What does it cost to align the spins of At³¹⁺?

At³¹⁺ (xenon-like astatine) has 54 electrons and a fixed nucleus, with H = Σᵢ(−½∇ᵢ² − 85/rᵢ) + W (continuum, nonrelativistic, atomic units), where W sums 1/rᵢⱼ over 1431 pairs. Bound the lowest energy E(S) at total spin S = 0, 4, 8, 12, 16, 20, 22, 26 and 27, and compare it with the ground state's, E₀.

Bounds, including those on the percentage cost of full polarization, are rounded outwards (lower ones down, upper ones up). Gaps and percentages come from the printed numbers.

The Hartree–Fock determinant [Kr] 4d¹⁰ 4f⁸ ⁷F gives E₀ ≤ −20794. A multiplet of spin S or more has a component with 27 + S electrons up and 27 − S down, which fill levels separately. Without W, shell n holds n² of each at −3612.5/n²:

S | up, by shell | down, by shell | Σ 1/(2n²) | E(S) ≥
0 | 1 + 4 + 9 + 13 | 1 + 4 + 9 + 13 | 61/16 | −27546
4 | 1 + 4 + 9 + 16 + 1 | 1 + 4 + 9 + 9 | 3041/800 | −27465
8 | 1 + 4 + 9 + 16 + 5 | 1 + 4 + 9 + 5 | 601/160 | −27139
12 | 1 + 4 + 9 + 16 + 9 | 1 + 4 + 9 + 1 | 2969/800 | −26814
16 | 1 + 4 + 9 + 16 + 13 | 1 + 4 + 6 | 539/150 | −25962
20 | 1 + 4 + 9 + 16 + 17 | 1 + 4 + 2 | 1553/450 | −24935
22 | 1 + 4 + 9 + 16 + 19 | 1 + 4 | 169/50 | −24421
26 | 1 + 4 + 9 + 16 + 23 | 1 | 74/25 | −21386
27 | 1 + 4 + 9 + 16 + 24 | 0 | 62/25 | −17918

This already excludes S = 27 for the ground state. Smearing the 54 electrons to Gaussians of width s lowers their repulsion, and their difference from a screening charge (charges q shaped like exp(−r²/a²)) has a positive Coulomb energy. Dropping that square gives Onsager's inequality W ≥ Σᵢu(rᵢ) − D, with u(r) = maxₛ[Σq erf(r/√(a² + s²))/r − 1/(√(2π)s)] and D = ΣΣqq′/√(π(a² + a′²)). That leaves independent electrons, whose lowest levels we add up. In −½∇² − 85/r + u with no condition on the spin, (q, a) = (1.7, 0.017), (5.6, 0.048), (15.7, 0.12), (30.9, 0.32) gives D ≤ 5955.45 and, per electron, the lower bounds 1s² −3195.01, 2s² −580.72, 2p⁶ −563.12, 3s² −171.98, 3p⁶ −163.28, 3d¹⁰ −146.68, 4s² −67.39, 4p⁶ −63.40, 4d¹⁰ −55.93, 4f⁸ −45.91, so E₀ ≥ −15162.38 − 5955.45 ≥ −21118.

Refitting the screening for each S, and taking a determinant of that spin, brackets each excitation energy:

S | determinant | E(S) ≤ | E(S) ≥ | E(S) − E₀
0 | [Kr] 4d¹⁰ 4f⁸ | −20794 | −21118 | 0 to 324
4 | [Kr] 4d¹⁰ 4f⁷ 5s | −20785 | −21108 | 0 to 333
8 | [Kr] 4d⁶ 4f⁷ 5s 5p³ 5d | −20695 | −21009 | 0 to 423
12 | [Ar] 3d¹⁰ 4s² 4p³ 4d⁵ 4f⁷ 5s 5p³ 5d⁵ | −20568 | −20872 | 0 to 550
16 | [Ar] 3d⁷ 4s 4p³ 4d⁵ 4f⁷ 5s 5p³ 5d⁵ 5f⁴ | −20147 | −20430 | 364 to 971
20 | [Ne] 3s² 3p⁴ 3d⁵ 4s 4p³ 4d⁵ 4f⁷ 5s 5p³ 5d⁵ 5f⁷ 5g | −19575 | −19832 | 962 to 1543
22 | [Ne] 3s 3p³ 3d⁵ 4s 4p³ 4d⁵ 4f⁷ 5s 5p³ 5d⁵ 5f⁷ 5g³ | −19250 | −19491 | 1303 to 1868
26 | 1s² 2s 2p³ 3s 3p³ 3d⁵ 4s 4p³ 4d⁵ 4f⁷ 5s 5p³ 5d⁵ 5f⁷ 5g⁷ | −16883 | −17068 | 3726 to 4235
27 | 1s 2s 2p³ 3s 3p³ 3d⁵ 4s 4p³ 4d⁵ 4f⁷ 5s 5p³ 5d⁵ 5f⁷ 5g⁸ | −13619 | −13773 | 7021 to 7499

Here are the certificates for four of these rows. For S = 12, (q, a) = (2.4, 0.02), (8.6, 0.063), (22.2, 0.17), (20.5, 0.47) and D ≤ 5553.34 (the unrounded sum of self-energies near 115, 468, 1157, 357 and cross terms near 352, 351, 118, 1188, 420, 1027). For S = 16, (q, a) = (2.2, 0.019), (8.6, 0.061), (21.4, 0.18), (21.5, 0.51) and D ≤ 5152.95 (the unrounded sum of self-energies near 102, 484, 1015, 362 and cross terms near 334, 294, 105, 1093, 406, 960). For S = 22, (q, a) = (2.2, 0.019), (8.5, 0.062), (15.5, 0.18), (27.7, 0.5) and D ≤ 4606.49 (the unrounded sum of self-energies near 102, 465, 532, 612 and cross terms near 325, 213, 137, 781, 527, 912). For S = 27, (q, a) = (1.8, 0.028), (5.6, 0.078), (14.7, 0.19), (31.8, 0.48) and D ≤ 3815.03 (the unrounded sum of self-energies near 46.2, 160, 454, 840 and cross terms near 137, 155, 134, 452, 413, 1022). Lower bounds on the filled levels:

subshell | S = 12 | S = 16 | S = 22 | S = 27
1s | 1↑ 1↓ −3206.03 | 1↑ 1↓ −3221.97 | 1↑ 1↓ −3247.63 | 1↑ −3340.76
2s | 1↑ 1↓ −590.60 | 1↑ 1↓ −604.74 | 1↑ 1↓ −626.22 | 1↑ −672.55
2p | 3↑ 3↓ −573.13 | 3↑ 3↓ −587.81 | 3↑ 3↓ −610.24 | 3↑ −663.71
3s | 1↑ 1↓ −180.47 | 1↑ 1↓ −189.27 | 1↑ −202.85 | 1↑ −220.68
3p | 3↑ 3↓ −171.90 | 3↑ 3↓ −181.15 | 3↑ −195.43 | 3↑ −215.36
3d | 5↑ 5↓ −155.58 | 5↑ 2↓ −166.01 | 5↑ −181.95 | 5↑ −204.86
4s | 1↑ 1↓ −73.28 | 1↑ −77.25 | 1↑ −82.86 | 1↑ −88.82
4p | 3↑ −69.33 | 3↑ −73.41 | 3↑ −79.24 | 3↑ −85.79
4d | 5↑ −62.00 | 5↑ −66.33 | 5↑ −72.70 | 5↑ −79.85
4f | 7↑ −52.35 | 7↑ −57.04 | 7↑ −64.40 | 7↑ −71.36
5s | 1↑ −37.57 | 1↑ −39.12 | 1↑ −40.91 | 1↑ −42.84
5p | 3↑ −35.73 | 3↑ −37.29 | 3↑ −39.12 | 3↑ −41.21
5d | 5↑ −32.38 | 5↑ −33.97 | 5↑ −35.88 | 5↑ −38.04
5f | empty | 4↑ −29.79 | 7↑ −31.77 | 7↑ −33.60
5g | empty | empty | 3↑ −27.14 | 8↑ −28.13

So E(12) ≥ −15317.84 − 5553.34 ≥ −20872, E(16) ≥ −15276.20 − 5152.95 ≥ −20430, E(22) ≥ −14884.39 − 4606.49 ≥ −19491 and E(27) ≥ −9957.37 − 3815.03 ≥ −13773. As −20430 > −20794, every ground state of At³¹⁺ has S ≤ 15. S = 12 is not excluded: its determinant is 226 above the best one, but its gap is 304. Between neighbouring rows the bounds prove E(12) < E(16), E(16) < E(20), E(20) < E(22), E(22) < E(26) and E(26) < E(27).

Each gap, split by evaluating the steps in the determinant, against its exchange energy X (uncertified):

S | gap | smearing loss | dropped square | the rest | X | gap/X
0 | 324 | 142 | 180 | 2 | 341 | 0.95
4 | 323 | 141 | 178 | 4 | 340 | 0.95
8 | 314 | 137 | 175 | 2 | 336 | 0.93
12 | 304 | 131 | 170 | 3 | 335 | 0.91
16 | 283 | 121 | 159 | 3 | 325 | 0.87
20 | 257 | 109 | 146 | 2 | 316 | 0.81
22 | 241 | 101 | 138 | 2 | 316 | 0.76
26 | 185 | 75 | 109 | 1 | 292 | 0.63
27 | 154 | 57 | 95 | 2 | 272 | 0.57

From S = 0 to 27 the antiparallel pairs, which no Fermi hole keeps apart, go from 729 to 0, and the smearing loss from 42% to 21% of X. Full polarization costs between 33.7% and 35.6% of the total binding energy.